How much frustration a ferromagnet on the frustrated bilayer kagome lattice survives, J = (J₁, −1, −0.5)

Spins 1/2 sit on the infinite frustrated bilayer kagome lattice. Its 2D cell has six sites (A1 to A6), and A3(−1,1) is A3 shifted by (−1,1) cells. Each cell's 27 bonds form three symmetry classes:
class 1, J₁ > 0: A1–A3, A1–A3(−1,1), A1–A5, A1–A5(0,1), A2–A4, A2–A4(1,−1), A2–A6, A2–A6(1,0), A3–A5, A3–A5(1,0), A4–A6, A4–A6(0,1) (in a layer, making separate nets)
class 2, J₂ = −1: A1–A4, A2–A3, A5–A6 (rungs, making dimers)
class 3, J₃ = −0.5: A1–A2, A1–A2(−1,1), A1–A6, A1–A6(0,1), A2–A5, A2–A5(1,0), A3–A4, A3–A4(1,−1), A3–A6, A3–A6(1,0), A4–A5, A4–A5(0,1) (diagonals between the layers, making a connected net)
H = Σ J Sᵢ·Sⱼ counts each bond once, with ħ = 1. Bound J₁*, the largest J₁ at which the fully polarized state is a ground state.

Bounds are rounded outwards (lower ones down, upper ones up), and a tiny safety margin can shift even round values. Gaps and percentages come from the printed bounds.

Let p₁, p₂, p₃ average the singlet projector Π = 1/4 − S·S by class. A cell's energy exceeds the polarized state's by −12J₁p₁ + 3p₂ + 6p₃. Three spins obey aΠ₁₂ + bΠ₂₃ ≥ Π₁₃/(1/a + 1/b) for a, b > 0, like conductances in series. The path A1–A4–A3 spans a class-1 bond. Sharing each ferromagnetic coupling among that path's symmetry copies gives 1/4 to its one class-2 bond and 1/2 to its one class-3 bond. So J₁* ≥ 1/(4 + 2) = 1/6.

To test magnons of long wavelength, tilt the spins by small angles proportional to u = 0, 0, 0, 0, 0, 0 on A1, A2, A3, A4, A5, A6, growing by 1 and 0 per cell along the axes. A bond's Π is then proportional to (Δu)², and by class Σ(Δu)² is 4 × 1² = 4, 0 and 4 × 1² = 4. So J₁* ≤ (0.5 × 4)/4 = 1/2 = 0.5.

Each of these optimized states lies below the polarized one for J₁ over its entry, by interval arithmetic.
state | J₁* ≤
two magnons over 3000 nearby relative positions, with Bloch phases (0°, 0°) per cell | 0.367
three magnons over 9000 nearby relative positions, with Bloch phases (0°, 0°) per cell | 0.372
four magnons over 12000 nearby relative positions, with Bloch phases (0°, 0°) per cell | 0.376
one 12-site cluster, repeated by (1,0) (1,−2), with p₁ = 0.36 | 0.399
one 12-site cluster joined by three 4-site gates, repeated by (1,0) (1,−2), with p₁ = 0.40 | 0.388

Spread the coefficients of −12J₁p₁ + 3p₂ + 6p₃ over a cluster to make an operator W, perhaps with added terms whose weights cancel over equivalent places. If W ≥ 0, then summing its symmetry copies shows that no state lies below the polarized one, so J₁* ≥ J₁. Here are six of 50 clusters tried with tuned weights, each the best trade-off of bound and simplicity in its size range, except V, picked as a weaker contrast:
I, a 5-site simplex: A1, A2, A4, A5, A6
II, a 6-site simplex: A1, A2, A3, A4, A5, A6
III, a class-2 bond with its eight neighbours: A1, A4, A2, A3, A5, A6, A5(0,1), A6(0,1), A2(−1,1), A3(−1,1)
IV, a triangle with ten of its eleven neighbours: A1, A2, A4, A6, A3, A5, A6(0,1), A2(−1,1), A5(0,1), A3(−1,1), A6(1,0), A4(1,−1), A1(1,−1)
V, A1 with eight of its nine neighbours and four further sites: A1, A3, A5, A5(0,1), A3(−1,1), A2, A6, A6(0,1), A2(−1,1), A3(−1,0), A3(0,1), A5(1,0), A5(−1,1)
VI, a tetrahedron with its ten neighbours: A1, A2, A3, A4, A5, A6, A5(1,0), A5(0,1), A6(1,0), A6(0,1), A1(1,−1), A2(−1,1), A3(−1,1), A4(1,−1)
The table has the best J₁ at which a search by Newton's method certified each, to 0.001, with the number of free weights in brackets.
cluster | sites | equal weights | tuned weights | added pair terms | added four-site terms | gap relative to 0.367 | seconds
I | 5 | 0.299 | 0.312 (3) | none free | 0.312 (4) | 15% | <0.1
II | 6 | 0.333 | none free | none free | none free | 9.3% | <0.1
III | 10 | 0.324 | 0.336 (3) | none free | 0.341 (12) | 7.1% | 2
IV | 13 | 0.324 | 0.342 (35) | 0.342 (65) | not run | 6.8% | 71
V | 13 | 0.241 | 0.312 (5) | 0.313 (11) | not run | 15% | 16
VI | 14 | 0.334 | 0.347 (11) | 0.347 (15) | not run | 5.4% | 13

At J₁ = 0.34, number the sites of VI from 1 to 14 and share out these weights evenly:
Π, class 1, total −4.08: −0.8 over 1–3, 2–4; −1.38 over 1–5, 2–6, 3–5, 4–6; −0.7 over 1–8, 2–9, 3–7, 4–10; −0.7 over 1–13, 2–14, 3–11, 4–12; −0.5 over 7–11, 8–13, 9–14, 10–12
Π, class 2, total 3: 2 over 1–4, 2–3; 0.4 over 5–6; 0.3 over 7–9, 8–10; 0.3 over 11–14, 12–13
Π, class 3, total 6: 1.1 over 1–2, 3–4; 2 over 1–6, 2–5, 3–6, 4–5; 1.1 over 1–10, 2–7, 3–9, 4–8; 1.1 over 1–12, 2–11, 3–14, 4–13; 0.7 over 7–14, 8–12, 9–11, 10–13
Interval Cholesky factorization proves W ≥ 0.010 outside the polarized multiplet, where it vanishes, so J₁* ≥ 0.34. The table's 0.347 comes from a separate certificate at that J₁, with the weights tuned to seven decimals.

The best lower bound is the table's entry for VI with tuned weights, whose certificate isn't printed. So 0.347 ≤ J₁* ≤ 0.367. Cluster VI closes 90% of the distance from 1/6 to 0.367. The softest single magnon found would put the threshold at 0.500, which the state of two magnons proves too high by at least 0.133.